Two qubits with XY exchange, and one mode with transverse coupling

With Pauli matrices X, Y, Z and an untruncated oscillator a, in units of a's quantum,
H = X₁X₂ + Y₁Y₂ + a†a + (X₁ − X₂)(a + a†).
Bound the ground energy E from below, by sums of squares and by constraints on the ground state's moments.

Bounds are rounded outwards (lower ones down, upper ones up). Gaps and percentages come from the printed numbers, unless stated otherwise.

H is real and commutes with X₁X₂, Y₁Y₂(−1)^(a†a) and the relabelling (2 → 1, 1 → 2, a → −a). A Ritz state with up to 20 quanta gives E ≤ −5.06746, which is S ≈ 3.07 below the uncoupled level at −2.000. Dropping the square A†A with A = X₁ − X₂ + a leaves −2 + 3X₁X₂ + Y₁Y₂, so E ≥ −6.0000, a gap of 0.30 S.

Any other squares A†A may be dropped too, if what remains acts on the qubits alone. Letting A combine a, a† and qubit operators of the same symmetry gives −5.2611, closing 79% of that gap. Further terms in A, the best pair first, with the runners-up in brackets:
Z₁Z₂a and Z₁Z₂a†: −5.1246, 94% closed (in their place, the pair with Y₁Y₂a would reach about −5.1246 and that with X₁X₂a −5.2611).

Rounded, such a certificate is H = R + Σ Qᵢⱼvᵢ†vⱼ, with Q positive semidefinite and given by its lower triangle:
v = (X₁ − X₂, i(Y₁Z₂ − Z₁Y₂), a, a†, Z₁Z₂a, Z₁Z₂a†),
Q = [0.511; −0.131, 0.511; 0.467, −0.033, 0.474; 0.033, −0.033, 0, 0.026; −0.033, 0.467, 0.026, 0, 0.474; −0.033, 0.033, 0, −0.026, 0, 0.026].
Expanding reproduces H's terms with oscillators, here up to adjoints and relabelling:
X₁a: 0.467 + 0.033 + 0.467 + 0.033 = 1
a†a: 0.474 + 0.026 + 0.474 + 0.026 = 1
iY₁Z₂a: 0.033 − 0.033 + 0.033 − 0.033 = 0
Z₁Z₂a†a: 2·0.026 − 2·0.026 = 0
What remains is R = −2.096 + 3.044X₁X₂ + 0.476Y₁Y₂ − 0.472Z₁Z₂, whose lowest eigenvalue gives E ≥ −5.144. This short version closes 92% of the first gap.

Allowing every A that is linear in the oscillator is the same as minimizing ⟨H⟩ over moments of degree 2 with all ⟨A†A⟩ ≥ 0, and gives −5.1246. An eigenstate also has ⟨[H, O]⟩ = 0, which that optimum violates. For example, with shares from unrounded bounds:
[H, X₁a] = −1 + X₁X₂ − X₁a − 2iZ₁Y₂a has the mean 0.19. Imposed alone, it closes 61% of what is left.
[H, iY₁Z₂a] = −Y₁Y₂ − Z₁Z₂ − 2X₂a − iY₁Z₂a − 2(Y₁Y₂a² + Y₁Y₂a†a + Z₁Z₂a² + Z₁Z₂a†a) has the mean 0.19. Imposed alone, it closes under 1% of what is left.
A ground state has ⟨O†[H, O]⟩ ≥ 0 as well, since O cannot lower its energy. One case limits the fourth moment:
O = a²: ⟨2(X₁a†²a − X₂a†²a) + 2a†²a²⟩ ≤ 0.

In the table O runs over the products whose commutator fits the degree, and ⟨Oᵢ†[H, Oⱼ]⟩ is a positive matrix.
constraints | moments | lower bound | gap/S | time
degree 2: squares | 13 | −5.1246 | 0.019 | 8 ms
and [H, O] | 13 | −5.0746 | 0.0023 | 9 ms
and O†[H, O] | 13 | −5.0746 | 0.0023 | 20 ms
degree 4: squares alone | 29 | −5.1245 | 0.019 | 20 ms
and O†[H, O] for O = a² | 29 | −5.0772 | 0.0032 | 10 ms
and [H, O] | 29 | −5.0695 | 6.6e-4 | 20 ms
and O†[H, O] | 29 | −5.06770 | 7.8e-5 | 30 ms
Squares of degree 4 alone gain nothing beyond numerical accuracy, as their quartic terms cannot cancel. The solver's residuals are bounded with the ground state's ‖aᵏψ‖ ≤ 2ᵏ, which follows from taking those powers for O. Maximizing ⟨H⟩ under the last row's constraints gives E ≤ −5.0613 with no trial state.

With ⟨H⟩ held below the Ritz bound, the sixth row encloses these moments of the equal mixture of ground states:
moment | first row's optimum (uncertified) | proved
⟨X₁X₂⟩ | −1.000 | [−1.0000, −0.9992]
⟨Y₁Y₂⟩ | −0.187 | [−0.144, −0.134]
⟨X₁a⟩ | −1.938 | [−1.97, −1.93]
⟨a²⟩ | 3.877 | [3.87, 3.93]
⟨a†a⟩ | 3.815 | [3.83, 3.92]